The Ising ferromagnet in a field on the Cairo pentagonal lattice, from its Lee–Yang zeros

The infinite Cairo pentagonal lattice has sites A to F in each cell (r₁,r₂). The bonds are A–B, A–C, A–E(0,−1), B–C(1,0), B–D, B–F(0,−1), C–E, D–E, D–F, E–F(−1,0) and their translates, where a bare letter means cell 0. Relative to all spins up, each bond of unlike spins has weight u = e^(−2βJ) = 2/5, and each down spin z = e^(−2βh) = 1/2. Bound p = lim (ln Z)/N per site.

Bounds are rounded outwards (lower ones down, upper ones up), and the table's gaps come from the printed numbers.

By Lee and Yang all zeros lie at z = e^(iθ), so p is the mean of g(x) = ½ ln(1/4 + (1/2)x) over x = 2 − 2cos θ in [0, 4], and g's derivatives alternate in sign. The cluster expansion p = Σ bₖzᵏ gives cₖ = ⟨cos kθ⟩ = −k bₖ, and then ⟨x⟩ = 2 − 2c₁, ⟨x²⟩ = 6 − 8c₁ + 2c₂, and so on.

A cell has four sites of coordination 3 and two sites of coordination 4, ten bonds, no triangles and no four-rings. Expanding the density of down spins on Weitz's tree of self-avoiding walks gives, per cell of six sites:
6b₁ = 4u³ + 2u⁴, so c₁ = −32/625
6b₂ = 2u⁴ + 8u⁵ − 4u⁶ − 8u⁷ − u⁸, so c₂ ≈ −0.03432
6b₃ = 20u⁶ − 48u⁸ − (32/3)u⁹ + 28u¹⁰ + 12u¹¹ + (2/3)u¹², so c₃ ≈ −0.02556
6b₄ = 32u⁷ + 35u⁸ − 144u⁹ − 144u¹⁰ + 192u¹¹ + 196u¹² − 64u¹³ − 88u¹⁴ − 16u¹⁵ − (1/2)u¹⁶, so c₄ ≈ −0.02212
6b₅ = 4u⁷ + 38u⁸ + 136u⁹ − 260u¹⁰ − 816u¹¹ + 512u¹² + 1680u¹³ − 212u¹⁴ − (7396/5)u¹⁵ − 278u¹⁶ + 456u¹⁷ + 200u¹⁸ + 20u¹⁹ + (2/5)u²⁰, so c₅ ≈ −0.01942
6b₆ = 20u⁸ + 40u⁹ + 308u¹⁰ − 208u¹¹ − (8614/3)u¹² − 232u¹³ + 8600u¹⁴ + (8960/3)u¹⁵ − 11820u¹⁶ − 6344u¹⁷ + (21932/3)u¹⁸ + 5456u¹⁹ − 1168u²⁰ − (5024/3)u²¹ − 380u²² − 24u²³ − (1/3)u²⁴, so c₆ ≈ −0.01819
The next cₖ are about −0.0167, −0.0156, −0.0149, −0.0143, −0.0137, −0.0133, −0.0129, −0.0124.

For k = 0, 1, …, the moments mₖ = ⟨xᵏ⟩ begin 1, 1314/625, 2476934/390625, then about 21.1752, 74.1769, 267.163. The means of (4 − x)xᵏ begin 1186/625, 808066/390625, then about 4.18858, 10.5240, 29.5448. These means, and the rules and series below, use the unrounded cₖ.

A Gauss, Radau or Lobatto rule replaces the spectrum by a few weighted nodes with the same moments up to order K, fixing none, one or both ends of x's range as nodes. The others are the roots of a polynomial that is orthogonal under the weight which vanishes at those ends. The rule integrates a Hermite interpolant of g, whose remainder has one sign, so rules with a node at 0 give lower bounds and the others upper bounds.
K = 1: Lobatto gives (593/1250) g(0) + (657/1250) g(4) ≈ −0.329 + 0.213, so p ≥ −0.116.
   Gauss gives g(1314/625), so p ≤ 0.132.
K = 2: Radau gives 0.3029 g(0) + 0.6971 g(3.016) ≈ −0.2100 + 0.1966, so p ≥ −0.014.
   Radau gives 0.6521 g(1.090) + 0.3479 g(4) ≈ −0.0748 + 0.1411, so p ≤ 0.067.
K = 3: Lobatto gives 0.2190 g(0) + 0.5172 g(2.025) + 0.2638 g(4) ≈ −0.152 + 0.060 + 0.107, so p ≥ 0.015.
   Gauss, from the roots of x² − 4.0836x + 2.2444, gives 0.4782 g(0.6545) + 0.5218 g(3.429) ≈ −0.131 + 0.176, so p ≤ 0.045.
K = 4: Radau, from the roots of x² − 5.0285x + 5.0943, gives 0.1695 g(0) + 0.4088 g(1.406) + 0.4217 g(3.622) ≈ −0.117 − 0.010 + 0.152, so p ≥ 0.025.
   Radau, from the roots of x² − 3.0814x + 1.1519, gives 0.3747 g(0.4353) + 0.4151 g(2.646) + 0.2102 g(4) ≈ −0.142 + 0.094 + 0.085, so p ≤ 0.037.

Gaps are relative to the last row's midpoint, p ≈ 0.0315, and some odd K are skipped.
K | p ≥ | p ≤ | gap/p
5 | 0.0289 | 0.0338 | 16%
6 | 0.0304 | 0.0325 | 6.7%
7 | 0.03102 | 0.03193 | 2.9%
8 | 0.03129 | 0.03169 | 1.3%
10 | 0.031458 | 0.031541 | 0.26%
12 | 0.031492 | 0.031510 | 0.057%
14 | 0.0314998 | 0.0315036 | 0.012%
These rules and 14 exact moments took 4 s. Up to K = 2 the lower rules don't beat the trivial p ≥ 0. The cluster expansion begins with about 0.02560 + 0.004291 + 0.001065 + 0.0003456 ≈ 0.03130. Over a range of z, until the bounds grow wide, K = 8 gives:
z | p ≥ | p ≤
1/10 | 0.005300 | 0.005301
1/4 | 0.014031 | 0.014033
1/2 | 0.03129 | 0.03169

The magnetization is M = ⟨(3/4)/(1/4 + (1/2)x)⟩. That function's derivatives have the opposite signs, so the K = 14 rules swap sides and give 0.92015 ≤ M ≤ 0.92027. Using only |cₖ| ≤ 1 beyond order 14 would leave a gap of 7.7×10⁻⁶ in p, 2.0 times the one in the row K = 14.